Heat-bath dynamics of the paths of a 3-state Markov chain

A doubly infinite sequence of the letters a, b, c is a stationary Markov chain, whose transition matrix is [[2,2,2], [4,1,1], [3,1,2]]/6. At rate 1 each site is redrawn given all the others. Bound the generator's gap Δ in equilibrium.

All bounds are rounded outwards (lower ones down, upper ones up). The percentage width comes from the printed bounds, as does the percentage after “at least”, which is rounded down.

Minus the generator is H = Σhᵢ, with projectors hᵢ = 1 − (conditional average over site i). In each context, with a dot for that site, the odds of a:b:c are
2:4:3 in a·a
2:1:1 in a·b
2:1:2 in a·c
8:4:3 in b·a
8:1:1 in b·b
8:1:2 in b·c
3:2:3 in c·a
6:1:2 in c·b
6:1:4 in c·c

Path coupling gives Δ ≥ κ if a one-site difference between two copies always heals faster, by κ, than it spreads. The difference heals at rate 1, and spreads at the total variation by which it shifts a neighbour's law. When the site beyond is a, b, c, that is:
difference | left | right | worst total
a/b | 5/18, 4/15, 7/24 | 14/45, 3/10, 18/55 | 817/1320
a/c | 11/45, 32/165, 15/88 | 7/36, 1/6, 8/55 | 79/180
b/c | 3/20, 9/110, 14/99 | 7/40, 2/15, 2/11 | 73/220
So κ = 1 − 817/1320 = 503/1320.

On 2 free sites (in parentheses) between fixed ones, the slowest blocks of H are
a(aa,ab,ac,ba,bb,bc,ca,cb,cc)a: [[560,−160,−120,−160,0,0,−120,0,0], [−80,380,−120,0,−90,0,0,−90,0], [−80,−160,456,0,0,−72,0,0,−144], [−80,0,0,368,−96,−72,−120,0,0], [0,−180,0,−192,534,−72,0,−90,0], [0,0,−144,−192,−96,576,0,0,−144], [−80,0,0,−160,0,0,465,−90,−135], [0,−180,0,0,−90,0,−135,540,−135], [0,0,−144,0,0,−72,−135,−90,441]]/360, eigenvalues 0, 0.735, 0.874, 1.13, 1.27, …
a(aa,ab,ac,ba,bb,bc,ca,cb,cc)c: characteristic polynomial x(x − 2)⁴(9075x⁴ − 36300x³ + 53713x² − 34826x + 8344), eigenvalues 0, 0.732, 0.904, 1.10, 1.27, …

A short certificate, checked exactly, is M = {h₁,h₂} + ΣᵢΣ_P aᵢ(P) Pᵢ ≥ 0, where h = ΣP, with one projector P for each context:
context | a₁, a₂ | 1 − Σa
a·a | 0.28, 0.24 | 0.48
a·b, a·c, b·c, c·b, c·c | 0.25, 0.27 | 0.48
b·a | 0.24, 0.28 | 0.48
b·b | 0.3, 0.22 | 0.48
c·a | 0.23, 0.29 | 0.48
The anticommutators have total weight 1 at distance 1, as in H², and farther terms commute and have products ≥ 0. So the translates of M add up to at most H² − 0.48H, and Δ ≥ 0.48.

The transfer matrix on a, b, c is [[2,2,2], [4,1,1], [3,1,2]]/6. From (x − 1)(36x² + 6x − 1) = 0 its top eigenvalue is 1, with left vector (19, 10, 12) and right (1, 1, 1). So P(aa) = 19/123, P(ab) = 19/123, P(ac) = 19/123, P(ba) = 20/123, P(bb) = 5/123, P(bc) = 5/123, P(ca) = 6/41, P(cb) = 2/41, P(cc) = 4/41.

Upper bounds. A test function Σₓe^(ikx)uₓ gives Δ ≤ f/S, its Dirichlet form over its variance, per site. Below, [w] is 1 where the string w occurs and 0 elsewhere. For u = [a] − [b] at k = π, f sums probability × rate × |change|² over one direction of each move that contributes: a(b→a)a 38/369 × 2/9 × 4; a(b→a)b 19/738 × 1/2 × 4; a(b→a)c 19/738 × 2/5 × 4; a(c→a)a 19/246 × 2/9 × 1; a(c→a)b 19/738 × 1/2 × 1; a(c→a)c 19/369 × 2/5 × 1; a(c→b)a 19/246 × 4/9 × 1; a(c→b)b 19/738 × 1/4 × 1; a(c→b)c 19/369 × 1/5 × 1; b(b→a)a 10/369 × 8/15 × 4; b(b→a)b 5/738 × 4/5 × 4; b(b→a)c 5/738 × 8/11 × 4; b(c→a)a 5/246 × 8/15 × 1; b(c→a)b 5/738 × 4/5 × 1; b(c→a)c 5/369 × 8/11 × 1; b(c→b)a 5/246 × 4/15 × 1; b(c→b)b 5/738 × 1/10 × 1; b(c→b)c 5/369 × 1/11 × 1; c(b→a)a 4/123 × 3/8 × 4; c(b→a)b 1/123 × 2/3 × 4; c(b→a)c 1/123 × 6/11 × 4; c(c→a)a 2/41 × 3/8 × 1; c(c→a)b 2/123 × 2/3 × 1; c(c→a)c 4/123 × 6/11 × 1; c(c→b)a 2/41 × 1/4 × 1; c(c→b)b 2/123 × 1/9 × 1; c(c→b)c 4/123 × 1/11 × 1. S is the Fourier sum of the covariances at all distances, and both come from unrounded values. The best few distinct bounds from each length of string, with k the best multiple of π/2 or π/3 for each u:
u | mean | covariance at distance 0, 1, … | k | S | f | Δ ≤
[a] | 19/41 | 418/1681, −304/5043, 57/3362 | π | 494/1189 | 0.2165 | 0.522
[b] | 10/41 | 310/1681, −95/5043, 125/15129 | π | 10/41 | 0.16826 | 0.690
[a] − [b] | 9/41 | 1108/1681, −286/1681, 706/15129 | π | 1340/1189 | 0.571 | 0.507
[a] − [c] | 7/41 | 1222/1681, −131/1681, 502/15129 | π | 1154/1189 | 0.6627 | 0.683
[ab] | 19/123 | 0.131, −361/15129, 475/45387 | π | 76/369 | 0.1757 | 0.854
[ba] | 20/123 | 0.136, −400/15129, 440/45387 | π | 0.2149 | 0.1813 | 0.844
[aba] | 38/369 | 0.0924, −0.0106, 0.0123 | π | 0.14638 | 0.13384 | 0.915
[bab] | 20/369 | 0.0513, −0.00294, 0.00911 | π | 260/3321 | 0.0921 | 1.18
Optimizing u on 2, 3, 4, 5 sites (6, 18, 54, 162 parameters, 0.2 s) gives Δ ≤ 0.49486, 0.494765, 0.494764, 0.494764 at k = π.

Lower bounds. Let εₘ be the least nonzero level of m consecutive terms with the worst fixed boundary. Terms more than 1 apart commute, so their products are ≥ 0, and ‖h‖ ≤ 1. Squaring the block and adding its translates, as Knabe did, then gives Δ ≥ (mεₘ − 1)/(m − 1). Gosset and Mozgunov's weights j(m + 1 − j) on the terms give (25/18)(ε₃ − 3/10) at m = 3. More flexibly, a semidefinite program makes Σᵢⱼhᵢhⱼ/(m − |i − j|) − γΣhᵢ/m + Y⊗1 − 1⊗Y ≥ 0 on the block, where Y acts on the excited states of m − 1 terms, within each class of strings that they connect. Over all translates Y cancels and only distant products are missing, so H² ≥ γH and Δ ≥ γ.
m | largest matrix | εₘ ≥ | that boundary | Knabe | Gosset–Mozgunov | unknowns in Y | γ | seconds
2 | 9 | 0.7316 | a…c | 0.4632 | 0.4632 | 27 | 0.4925 | 0.05
3 | 27 | 0.6355 | a…a | 0.453 | 0.465 | 324 | 0.49458 | 0.2
4 | 81 | 0.5872 | a…a | 0.4496 | 0.460 | 3159 | 0.494723 | 9
5 | 243 | 0.5598 | a…a | 0.449 | 0.456 | – | not run | 0.3

What mattered at m = 3. Each version of that inequality is limited by a worst block state (uncertified), whose products at distance 0, 1, … add up to about the best γ, in units of its energy. With Y = 0 it has 26, 50, 24% of its energy on successive terms, whereas Y forces equal shares.
version | % of its energy in the leading contexts | products by distance | γ
Y = 0 | a·a: 31, c·a: 13, a·b: 12, b·a: 12, the rest: 32 | 1.000, −0.547, 0.0001 | 0.453
no products beyond distance 1 | a·a: 23, c·a: 13, a·c: 12, b·a: 12, the rest: 40 | 1.000, −0.507 | 0.4932
full | a·a: 23, c·a: 13, a·c: 13, b·a: 12, the rest: 39 | 1.000, −0.506, 0.0002 | 0.49458

So 0.494723 ≤ Δ ≤ 0.494764, a width of 0.0083% of the upper bound. The level ε₅ exceeds Δ by at least 13%.